Two bosons in a tilted lattice of five wells, in one dimension

Two bosons (ħ = m = 1) move in the continuum between hard walls at x = ±10, in the potential v(x) = −0.25 cos(πx/2) + 0.5x. They have the softened dipolar repulsion w(r) = 0.5/(r² + 0.5625)^(3/2). E is the lowest level, and E′ the second level.

Bounds, including those on one-particle levels and Onsager's cost, are rounded outwards (lower ones down, upper ones up). Gaps come from the printed numbers.

The lowest one-particle levels are:
orbital | free wavenumber | energy to first order in v | certified at least
1 | (1/20)π | 0.012 + 0 | −3.936
2 | (1/10)π | 0.049 + 0 | −2.920
3 | (3/20)π | 0.111 + 0 | −2.224
4 | (1/5)π | 0.197 + 0 | −1.670
5 | (1/4)π | 0.308 − 0.125 | −1.014
Dropping w gives E ≥ −2 × 3.936 = −7.872.

Onsager: w is positive definite, so the two particles with countercharges 0.8 and 0.7 at −8.75 and −7.75 have energy ≥ 0, self-terms included. In place of their repulsion, v gains 0.8w(|x + 8.75|) + 0.7w(|x + 7.75|), at a cost of ½(2 + 0.8² + 0.7²)w(0) + 0.56w(1) ≤ 1.999. The new levels give E ≥ −2 × 3.055 − 1.999 = −8.109, worse than dropping w.

A preliminary trial state gives E ≤ −7.34. Bazley's inequality w ≥ P[P(w + c)⁻¹P]⁻¹P − c holds for any projection P and shift c > 0. If P keeps the orbital products with energy under the cutoff −7.34 + c, all others stay at or above −7.34, and a finite matrix gives the bound. For the orbitals (1,1) alone, ⟨w⟩ ≈ 0.578 would become 1/1.420 − 0.3 ≈ 0.404 at c = 0.3. The cutoff −7.04 keeps one state and gives −7.467. The best trial state's main configurations in the first eight orbitals have these uncertified weights.
orbitals | energy | in that matrix's lowest state | in the best trial state
(1,1) | −2 × 3.936 = −7.872 | 1.0000 | 0.9670
(1,2) | −3.936 − 2.920 = −6.856 | left out | 0.0148
(2,2) | −2 × 2.920 = −5.840 | left out | 0.0091
(1,4) | −3.936 − 1.670 = −5.606 | left out | 0.0022
(1,3) | −3.936 − 2.224 = −6.160 | left out | 0.0018
(2,3) | −2.920 − 2.224 = −5.144 | left out | 0.0016
(1,5) | −3.936 − 1.014 = −4.950 | left out | 0.0010
all others | – | under 0.0005 | 0.0025

Rayleigh–Ritz gives upper bounds, and gaps are relative to w's effect, 0.524.
c | cutoff | states | lower | upper | gap | time
0.3 | −7.04 | 1 | −7.47 | −7.29 | 34% | 40 ms
1.5 | −5.84 | 3 | −7.369 | −7.307 | 12% | 40 ms
3 | −4.34 | 10 | −7.354 | −7.340 | 2.7% | 40 ms
7 | −0.34 | 47 | −7.3483 | −7.3462 | 0.40% | 50 ms
15 | 7.66 | 242 | −7.34766 | −7.34745 | 0.040% | 0.13 s
30 | 22.66 | 714 | −7.347610 | −7.347595 | 0.0029% | 0.85 s
So −7.347610 ≤ E ≤ −7.347595. The trial state has ⟨w⟩ ≈ 0.463 and largest natural occupations 1.973, 0.025, 0.002, under 0.001.

The same method encloses the other states.
state | bound without w | main orbitals and weight | lower | upper | minus E
second level | −6.856 | (1,2), 83% | −6.457103 | −6.457091 | [0.890492, 0.890519]
third level | −6.160 | (1,3), 77% | −5.956957 | −5.956946 | [1.390638, 1.390664]

Other repulsions give:
w | E | E′ − E
0.05/(r² + 0.5625)^(3/2) | [−7.81319, −7.81318] | [1.00702, 1.00704]
0.125/(r² + 0.5625)^(3/2) | [−7.72917, −7.72915] | [0.99253, 0.99257]
0.25/(r² + 0.5625)^(3/2) | [−7.59462, −7.59458] | [0.96386, 0.96393]
0.75/(r² + 0.5625)^(3/2) | [−7.13250, −7.13240] | [0.80388, 0.80406]